The 3dπ level of PN²¹⁺ at R = 1.5 bohr

An electron in ℝ³ has H = −½Δ − 15/r_A − 7/r_B in atomic units, with A and B fixed 1.5 apart. In ξ = (r_A+r_B)/1.5 and η = (r_B−r_A)/1.5, 3dπ has axial angular momentum m = 1, no node in ξ and one node in η. We enclose the 3dπ eigenvalue E.

Bounds are rounded outwards (lower ones down, upper ones up). Gaps and percentages come from the printed numbers, unless stated otherwise.

At R = 0 the level is the 3d state of charge 22, at −242/9. 2pπ and 3dπ never cross, so at large R they end at −225/8 (n = 2 on A) and −25/2 (n = 3 on A), 3dπ with parabolic numbers n₁ = 0, n₂ = 1. The multipole series −25/2 − 7/R − 21/(10R²) + 7/(25R³) estimates −18.02, without proof.

With E = −(8/9)p², 2r_Ar_B(H−E) splits into
X = −∂(ξ²−1)∂ + 1/(ξ²−1) + p²(ξ²−1) − 33ξ on ξ > 1 and Y = −∂(1−η²)∂ + 1/(1−η²) + p²(1−η²) − 12η on |η| < 1.
Let α be X's lowest eigenvalue, and β Y's second. Both grow with p, and they cancel at the p of 3dπ. So any p and λ with α ≥ λ ≥ −β prove E ≥ −(8/9)p², and the reverse inequalities prove the reverse.

For a lower bound take p = 4.57 and λ = −20.5, and put ν = 33/2p = 1650/457 and x = 9.14(ξ−1). Expand in Laguerre functions, f = √x e^(−x/2) Σ cₖLₖ⁽¹⁾(x), whose squared norms go as the binomials C(k+1,1). X is the diagonal 18.28(k+1) − ν(ν−1) − 33, plus D†D with D = x d/dx + x/2 − 1193/457, minus 4.57/(x+18.28). D†D is a sum of squares that link neighbouring k. The last term is −1/4 plus more squares, since f²x/(x+18.28) is the minimum of (f−d)² + xd²/18.28 over a second series d with coefficients dₖ. Dropping the squares that reach k ≥ 2 can only lower X + 20.5. It leaves a diagonal tail ≥ 32.6 and this form, exact in the proof and rounded here:
−3.895c₀² + 28.77c₁² + (2.111c₀ + 2c₁)² + 0.25(c₀ − d₀)² + 0.5(c₁ − d₁)² + 0.02735(d₀ − d₁)².
Gaussian elimination, here and below on the exact form, gives the pivots 0.277 (d₀), 0.584 (c₀), 0.524 (d₁), 2.55 (c₁). Each negative one counts an eigenvalue under λ, and with no negative pivot, α ≥ −20.5.

On series Σ (2l+1)uₗPₗ⁽¹⁾(η) of associated Legendre functions, Y − 20.5 has the form Σ C(l+1,2)[(2l+1)(l²+l−32.5)uₗ² + 12(l+2)(uₗ−uₗ₊₁)² + 20.8849(l+2)(l+3)(uₗ−uₗ₊₂)²/(2l+3)]. Dropping the squares that reach l ≥ 8 leaves a tail ≥ 39.5 and this symmetric 7×7 band matrix:
l | diagonal | to l+1 | to l+2 | pivot
1 | −5.376 | −36 | −50.12 | −5.38
2 | −38.49 | −144 | −179.0 | 203
3 | 110.8 | −360 | −417.7 | 397
4 | 931.4 | −720 | −797.4 | 682
5 | 3335 | −1260 | −1349 | 1652
6 | 6667 | −2016 | – | 2427
7 | 13235 | – | – | 5783
With one negative pivot, β ≥ 20.5 and E ≥ −(8/9)(4.57)² ≥ −18.57.

For an upper bound keep every square, but set the coefficients with k ≥ 2 or l ≥ 8 to zero, which can only raise α and β. At p = 4.52, λ = −20.7 and ν = 825/226, X + 20.7 gives
−4.145c₀² + 27.87c₁² + (2.150c₀ + 2c₁)² + 2(1.150c₁)² + 0.25(c₀ − d₀)² + 0.5(c₁ − d₁)² + 0.02765(d₀ − d₁)² + 0.08296d₁²,
which is about −1.6 at (d₀, c₀, d₁, c₁) = (7, 8, 0, −1), so α < −20.7. Y − 20.7 gives Σ C(l+1,2)[(2l+1)(l²+l−32.7)uₗ² + 12(l+2)(uₗ−uₗ₊₁)² + 20.4304(l+2)(l+3)(uₗ−uₗ₊₂)²/(2l+3)]:
l | diagonal | to l+1 | to l+2 | pivot
1 | −7.067 | −36 | −49.03 | −7.07
2 | −45.38 | −144 | −175.1 | 138
3 | 92.24 | −360 | −408.6 | 351
4 | 892.2 | −720 | −780.1 | 525
5 | 3263 | −1260 | −1320 | 949
6 | 8654 | −2016 | – | −304
7 | 19175 | – | – | 128164
With 2 negative pivots, β < 20.7 and E < −18.16.

Keeping N Laguerre and L Legendre terms, and tuning p, gives these bounds on E. The spreads are the distances between the two bounds on α, and on β, at the true p.
N | L | α spread | β spread | lower | upper | gap/(−E) | time
0 | 0 | – | – | −90.3 | none | – | 7 ms
2 | 3 | 0.04 | 15 | −42.9 | −16.6 | 144% | 10 ms
2 | 5 | 0.04 | 4 | −21.0 | −17.9 | 17% | 8 ms
2 | 7 | 0.04 | 0.2 | −18.42 | −18.24 | 0.99% | 9 ms
3 | 9 | 3×10⁻⁶ | 0.002 | −18.2565 | −18.2549 | 0.0088% | 9 ms
3 | 11 | 3×10⁻⁶ | 9×10⁻⁶ | −18.2550431 | −18.2550350 | 4.4×10⁻⁵% | 10 ms
4 | 13 | 7×10⁻⁹ | 2×10⁻⁸ | −18.255035701 | −18.255035685 | 8.8×10⁻⁸% | 9 ms
The first row, with no squares, solves 4p + 16.5/p − 272.25/p² = 39.25. With long cuts but one whole group of squares omitted, the bound is −49.7 without p²(1−η²) (172% too low), −35.5 without 12(1−η) (94% too low), −20.5 without D†D (12% too low) and −18.274 without the differences of the dₖ (0.10% too low). The estimate −18.02 was 1.3% too high.

Uncertified, the eigenfunctions of X and Y for 3dπ have ⟨ξ⟩ = 1.282, ⟨ξ²⟩ = 1.680, ⟨η⟩ = 0.280 and ⟨η²⟩ = 0.288. So ⟨1/r_A⟩ = (4/3)(1.282 + 0.280)/(1.680 − 0.288) = 1.50, ⟨1/r_B⟩ = (4/3)(1.282 − 0.280)/(1.680 − 0.288) = 0.960. Their unrounded values give ⟨−½Δ⟩ = 10.9 and, by the virial theorem, dE/dR = 4.9.

Going through the united atom's n = 3 shell, cuts that reach a gap of 0.01% before rounding give:
level | ξ, η nodes | p | N | L | E
3sσ | 2, 0 | 4.2 | 4 | 8 | [−15.839, −15.837]
3pσ | 1, 1 | 4.4 | 4 | 10 | [−17.004, −17.002]
3pπ | 1, 0 | 4.3 | 4 | 8 | [−16.303, −16.301]
3dσ | 0, 2 | 6.1 | 3 | 12 | [−33.502, −33.501]
3dπ | 0, 1 | 4.5 | 3 | 9 | [−18.257, −18.254]
3dδ | 0, 0 | 4.4 | 3 | 8 | [−16.953, −16.951]
This proves 3dσ < 3dπ < 3pσ < 3dδ < 3pπ < 3sσ.